Orientation of ⁷Li²⁰⁵Tl in 200 kV/cm and 60 GW/cm²

Treat ⁷Li²⁰⁵Tl as a rigid linear rotor with B = 8.185 GHz. A static field of 200 kV/cm acts on its dipole of 1.45 D, and a nonresonant laser of 60 GW/cm², polarized along that field, acts on its polarizability anisotropy of 28 Å³ (B3LYP/def2-TZVPPD). The coupling is 0.5034 GHz per D·kV/cm and 0.3163 GHz per Å³·GW/cm². In units of B, rounded, with constants dropped and nuclear spin ignored,

H = J² − 17.8 cos θ − 64.9 cos²θ,

where θ is the angle between axis and field. The angular momentum J has projection M = 1 on the field. Bound the lowest energy E in this sector, and its ⟨cos θ⟩. All claims are about this model, not about experiment.

Bounds, including derived ones and the tabulated min U and max U, are rounded outwards (lower ones down, upper ones up). Slacks come from the printed numbers.

Put c = cos θ and write the state's θ dependence as (1 − c²)^(1/2)f(c). Then H takes f to −(1 − c²)f″ + 4cf′ + (2 − 17.8c − 64.9c²)f. Dropping the derivatives gives E ≥ −80.70, from c = 1. The field-free state f = 1 has ⟨c⟩ = 0 and ⟨c²⟩ = 0.2, so E ≤ −10.98.

For f = exp(∫W dc) the local energy is

U = 2 − 17.8c − 64.9c² + 4cW − (1 − c²)(W′ + W²),

and Barta's inequalities put E between its least and greatest values on [−1, 1]. The least is concave in W, so finding a good polynomial W is a convex problem.

W = 4.4 gives U = −17.36 − 0.2c − 45.54c², with minima −62.7 at c = −1 and −63.1 at c = 1.

W = 4.6 + 3.2c gives U = −22.36 − 28.84c − 37.98c² + 29.44c³ + 10.24c⁴, with minima −50.700 at c = −1 and −50.949 at c = 0.88.

W = 5.9897 + 3.145c − 1.5397c² gives U ≈ −37.02151 − 28.43701c − 4.74484c² + 38.12173c³ − 10.92433c⁴ − 9.68471c⁵ + 2.37068c⁶, with minima −50.3200 at c = −1, −50.3202 at c = 0.82 and −50.3200 at c = 1.

In the table, Ritz's upper bound uses a polynomial f of one degree more than W. Degree 25 gives E ≤ −50.25962285, which is 39.3 below the field-free state's energy. Slack is the distance from min U up to that bound, relative to 39.3. The moments are those of the dual optimum, an uncertified distribution on the lowest points of U.

degree of W | min U | slack | max U | Ritz | ⟨c⟩ | ⟨c²⟩ | time
0 | −64 | 35% | −17 | −26 | 0.000 | 1.000 | 30 ms
1 | −50.95 | 1.8% | −17 | −37 | 0.823 | 0.778 | 50 ms
2 | −50.321 | 0.16% | −28 | −44.3 | 0.868 | 0.770 | 90 ms
3 | −50.2636 | 0.010% | −36 | −47.9 | 0.872 | 0.769 | 90 ms
5 | −50.259671 | 0.00012% | −44.5 | −50.04 | 0.872 | 0.769 | 200 ms
7 | −50.2596240 | 2.9×10⁻⁶% | −48.1 | −50.2514 | 0.872 | 0.769 | 300 ms

The state of degree 25 has ⟨c⟩ = 0.872 and ⟨c²⟩ = 0.769. Altogether −50.2596240 ≤ E ≤ −50.25962285, or about −411.4 GHz for ⁷Li²⁰⁵Tl. Barta's lower bound is closer than Ritz's upper one in every row. The constant W = 17.8/4 would make U flat, and the bound exact, if the cos²θ coupling were W² ≈ 19.8 in place of 64.9.

E is concave in the coupling x = 17.8 of cos θ, with slope −⟨cos θ⟩. Lower bounds on either side (each from its own W), with the Ritz bound at x (rounded up), therefore enclose the slope. W of degree 0 gives E ≥ −64 at x = −12.2 and E ≥ −77 at 47.8, so (−64 + 50)/30 ≤ ⟨cos θ⟩ ≤ (−50 + 77)/30, or −0.5 ≤ ⟨cos θ⟩ ≤ 0.9. W of degree 1 gives E ≥ −42.8 at x = 7.8 and E ≥ −59.3 at 27.8, so (−42.8 + 50.2)/10 ≤ ⟨cos θ⟩ ≤ (−50.2 + 59.3)/10, or 0.74 ≤ ⟨cos θ⟩ ≤ 0.91. W of degree 7 gives E ≥ −50.1723842 at x = 17.7 and E ≥ −50.3468696 at 17.9, so (−50.1723842 + 50.2596228)/0.1 ≤ ⟨cos θ⟩ ≤ (−50.2596228 + 50.3468696)/0.1, or 0.872386 ≤ ⟨cos θ⟩ ≤ 0.872468. The mean dipole of ⁷Li²⁰⁵Tl along the field is between 1.26495 and 1.26508 D.

Gaps and ratios use the printed bounds unless stated. Intermediate decimals and uncertified values are each rounded from full precision. The final lower bound is the table's at degree 7.